Spectral gap of a quantum graph with 14 vertices and 17 wires

The wires are AB, BC, BK, CD, CF, FG, HN of length 1; CJ, DK, FI, HK of length 2; EM, GH, GJ of length 3; BE, DL, EJ of length 4. The Hamiltonian is −d²/dx², with ψ continuous and outgoing slopes that add up to zero at each vertex, so λ₁ = 0. Bound the gap λ₂. Does deleting a wire raise it or lower it?

Bounds are rounded outwards (lower ones down, upper ones up). Percentages and ratios come from the printed bounds.

Cutting AB, DL, EM, FI or HN disconnects the graph, so rearrangement compares it only with an interval of the same length 36 (Nicaise): λ₂ ≥ π²/1296 ≥ 0.00761.

From above, take ψ linear on each wire, with A = −1, B = −1, C = −2, D = −3, E = 8, F = −2, G = −2, H = −3, I = −3, J = 1, K = −2, L = −7, M = 12, N = −3.

wire | ℓ | ∫ψ′² | ∫ψ | ∫ψ²
AB | 1 | 0 | −1 | 1
BC | 1 | 1 | −3/2 | 7/3
BE | 4 | 81/4 | 14 | 76
BK | 1 | 1 | −3/2 | 7/3
CD | 1 | 1 | −5/2 | 19/3
CF | 1 | 0 | −2 | 4
CJ | 2 | 9/2 | −1 | 2
DK | 2 | 1/2 | −5 | 38/3
DL | 4 | 4 | −20 | 316/3
EJ | 4 | 49/4 | 18 | 292/3
EM | 3 | 16/3 | 30 | 304
FG | 1 | 0 | −2 | 4
FI | 2 | 1/2 | −5 | 38/3
GH | 3 | 1/3 | −15/2 | 19
GJ | 3 | 3 | −3/2 | 3
HK | 2 | 1/2 | −5 | 38/3
HN | 1 | 0 | −3 | 9
all | 36 | 325/6 | 7/2 | 2021/3

With its mean removed, λ₂ ≤ (325/6)/(2021/3 − (7/2)²/36) = 7800/96959 ≤ 0.08045.

On all such functions, ∫ψ′² − 0.078∫ψ² has the diagonal (0.974, 3.068, 3.37, 1.568, 0.5473, 2.396, 1.485, 1.677, 0.448, 0.8493, 1.87, 0.146, 0.2553, 0.974) and the off-diagonals −1.013 for ℓ = 1, −0.526 for ℓ = 2, −0.3723 for ℓ = 3 and −0.302 for ℓ = 4. Of its pivots 0.974, 2.01, 2.86, 1.21, 0.492, 1.92, 0.950, 1.53, 0.215, −0.154, 5.09, 0.131, 0.039, 0.053, one is negative, so these functions' gap exceeds 0.078. The rest of a general ψ vanishes at the vertices, adds its energy without a cross term, and costs at least π²/16. By Cauchy–Schwarz, 1/λ₂ ≤ 1/0.078 + 16/π², so λ₂ ≥ 0.06924. Dividing the wires into equal elements, the same two arguments give:

length | nodes | lower | upper | width/upper | time
1 | 33 | 0.07379 | 0.07436 | 0.77% | 3 ms
1/2 | 69 | 0.07387 | 0.07402 | 0.20% | 7 ms
1/4 | 141 | 0.073892 | 0.073928 | 0.049% | 20 ms
1/8 | 285 | 0.0738972 | 0.0739060 | 0.012% | 60 ms

On a wire of length ℓ, a solution of energy k² is fixed by its end values, which allows an exact count. The number of levels below k² is Σ⌊kℓ/π⌋ plus the number of negative Gaussian pivots of the vertex matrix with diagonal Σ cot kℓ and off-diagonals −1/sin kℓ.

Here every kℓ is below π, so only the pivots count.

k | pivots, A to N | count
0.27184 | 3.59, 7.42, 10.5, 4.45, 1.78, 7.09, 3.51, 5.65, 0.806, −0.577, 18.2, 0.464, 0.123, 0.00047 | 1
0.27185 | 3.59, 7.42, 10.5, 4.45, 1.78, 7.09, 3.51, 5.65, 0.806, −0.577, 18.2, 0.464, 0.123, −0.00094 | 2

The count alone gives 0.0738969 ≤ λ₂ ≤ 0.0739025, and its lower bound is 9.7 times the first one. The elements' best lower bound is sharper, so in all 0.0738972 ≤ λ₂ ≤ 0.0739025.

Deleting a wire removes both a connection and some length. The same count is repeated for each wire that lies on a loop.

deleted | trial ψ at its vertices | new λ₂ ≥ | new λ₂ ≤ | change of midpoint
BE | −1, 8 | 0.044279 | 0.044280 | −40%
EJ | 8, 1 | 0.050953 | 0.050954 | −31%
CJ | −2, 1 | 0.062333 | 0.062334 | −16%
GJ | −2, 1 | 0.066750 | 0.066751 | −9.7%
BC | −1, −2 | 0.068745 | 0.068746 | −7.0%
BK | −1, −2 | 0.063023 | 0.063025 | −15%
CD | −2, −3 | 0.053190 | 0.053191 | −28%
DK | −3, −2 | 0.073122 | 0.073123 | −1.1%
GH | −2, −3 | 0.074678 | 0.074679 | +1.1%
HK | −3, −2 | 0.071661 | 0.071662 | −3.0%
CF | −2, −2 | 0.069530 | 0.069531 | −5.9%
FG | −2, −2 | 0.074149 | 0.074150 | +0.34%

Among these, the largest rise is 1.1%, for GH, and the largest fall is 40%, for BE.